An SU(N) antiferromagnet on a graph of six sites and ten bonds

Each site has one of N colours A, B, …, and Pᵢⱼ swaps two sites. Enclose the lowest eigenvalue E₀ of
  (a) H = 3P₁₂ + 3P₁₃ + P₂₃ + P₂₄ + P₂₅ + P₃₄ + P₃₅ + P₄₅ + 3P₄₆ + 3P₅₆, with N = 3
  (b) H = P₁₂ + P₁₃ + 4P₂₃ + P₂₄ + P₂₅ + P₃₄ + P₃₅ + 4P₄₅ + P₄₆ + P₅₆, with N = 3
  (c) H = 2P₁₂ + 2P₁₃ + P₂₃ + 2P₂₄ + 2P₂₅ + 2P₃₄ + 2P₃₅ + P₄₅ + 2P₄₆ + 2P₅₆, with N = 3

Bounds are rounded outwards (lower ones down, upper ones up). Percentages come from the rounded numbers as printed.

(a) Each swap is ±1, so E₀ ≥ −18. A group of sites is classified by Young diagrams of at most N rows, written by their row lengths. The sum of the swaps of a new site with the group equals the content of the new box, its column minus its row (Jucys and Murphy). Too few colours forbid the lowest contents. The swaps of two new sites with a group add up to their two contents minus their own swap, which must be 1 if their boxes share a row and −1 if they share a column. Split H into the left sides of
  P₁₂ + P₂₃ + P₂₅ ≥ −2: site 2's box has content at least 1 − N = −2
  P₃₄ + P₃₅ + P₄₆ + P₅₆ ≥ −2: adding 3 and 6 to {4, 5} gives at least 1 − 2 − 1 from (1, 1), −1 + 0 − 1 from (2)
  P₂₄ + P₄₅ + P₄₆ ≥ −2: site 4's box has content at least −2
  2P₁₂ + 3P₁₃ + P₄₆ + 2P₅₆ ≥ −8
The shared terms add up: 2 + 1 = 3 for P₁₂, P₅₆; 1 + 1 + 1 = 3 for P₄₆. So E₀ ≥ −14.

For an upper bound, take the antisymmetric states of colours ABC on sites 1, 2 and 3; ABC on sites 4, 5 and 6. A swap is −1 within a group, and between groups its mean is the chance that the two colours agree. So ⟨H⟩ = 3·(−1) + 3·(−1) − 1 + 1/3 + 1/3 + 1/3 + 1/3 − 1 + 3·(−1) + 3·(−1) = −38/3 ≤ −12.6666.

Hence −14 ≤ E₀ ≤ −12.6666, a gap of 7.1% of the trial energy's depth below the spectrum's mean (at 6). Numerically (uncertified) E₀ ≈ −12.7178, so the lower bound has 96% of the slack.

(b) Each swap is ±1, so E₀ ≥ −16. Split H into the left sides of
  P₁₂ + P₂₃ + P₂₅ ≥ −2: site 2's box has content at least −2
  P₁₃ + P₂₃ + P₃₄ ≥ −2: site 3's box has content at least −2
  P₂₄ + P₄₅ + P₄₆ ≥ −2: site 4's box has content at least −2
  P₃₅ + P₄₅ + P₅₆ ≥ −2: site 5's box has content at least −2
  2P₂₃ + 2P₄₅ ≥ −4
Here 2 + 1 + 1 = 4 for P₂₃, P₄₅. So E₀ ≥ −12.

For an upper bound, take the antisymmetric states of colours ABC on sites 1, 2 and 3; ABC on sites 4, 5 and 6. So ⟨H⟩ = −1 − 1 + 4·(−1) + 1/3 + 1/3 + 1/3 + 1/3 + 4·(−1) − 1 − 1 = −32/3 ≤ −10.6666.

Hence −12 ≤ E₀ ≤ −10.6666, a gap of 8.3% of the trial energy's depth below the spectrum's mean (at 16/3). Numerically E₀ ≈ −10.8284, so the lower bound has 88% of the slack.

(c) Each swap is ±1, so E₀ ≥ −18. Split H into the left sides of
  (1/2)(P₁₂ + P₁₃ + P₂₄ + P₃₄) ≥ −1: adding 1 and 4 to {2, 3} gives at least 1 − 2 − 1 from (1, 1), −1 + 0 − 1 from (2)
  P₁₂ + P₁₃ + P₂₅ + P₃₅ ≥ −2: adding 1 and 5 to {2, 3} gives at least 1 − 2 − 1 from (1, 1), −1 + 0 − 1 from (2)
  (1/2)(P₂₄ + P₂₅ + P₄₆ + P₅₆) ≥ −1: adding 2 and 6 to {4, 5} gives at least 1 − 2 − 1 from (1, 1), −1 + 0 − 1 from (2)
  (1/2)(P₁₂ + P₂₃ + P₂₄) ≥ −1: site 2's box has content at least −2
  P₃₄ + P₃₅ + P₄₆ + P₅₆ ≥ −2: adding 3 and 6 to {4, 5} gives at least 1 − 2 − 1 from (1, 1), −1 + 0 − 1 from (2)
  (1/2)(P₁₃ + P₂₃ + P₃₄) ≥ −1: site 3's box has content at least −2
  (1/2)(P₂₄ + P₄₅ + P₄₆) ≥ −1: site 4's box has content at least −2
  (1/2)(P₂₅ + P₄₅ + P₅₆) ≥ −1: site 5's box has content at least −2
Here 1/2 + 1 + 1/2 = 2 for P₁₂, P₁₃, P₃₄, P₄₆, P₅₆; 1/2 + 1/2 + 1/2 + 1/2 = 2 for P₂₄; 1 + 1/2 + 1/2 = 2 for P₂₅; 1 + 1 = 2 for P₃₅; 1/2 + 1/2 = 1 for P₂₃, P₄₅. So E₀ ≥ −10.

For an upper bound, take the antisymmetric states of colours ABC on sites 1, 2 and 3; ABC on sites 4, 5 and 6. So ⟨H⟩ = 2·(−1) + 2·(−1) − 1 + 2·(1/3) + 2·(1/3) + 2·(1/3) + 2·(1/3) − 1 + 2·(−1) + 2·(−1) = −22/3 ≤ −7.3333.

Hence −10 ≤ E₀ ≤ −7.3333, a gap of 20% of the trial energy's depth below the spectrum's mean (at 6). Numerically E₀ ≈ −7.6569, so the lower bound has 88% of the slack.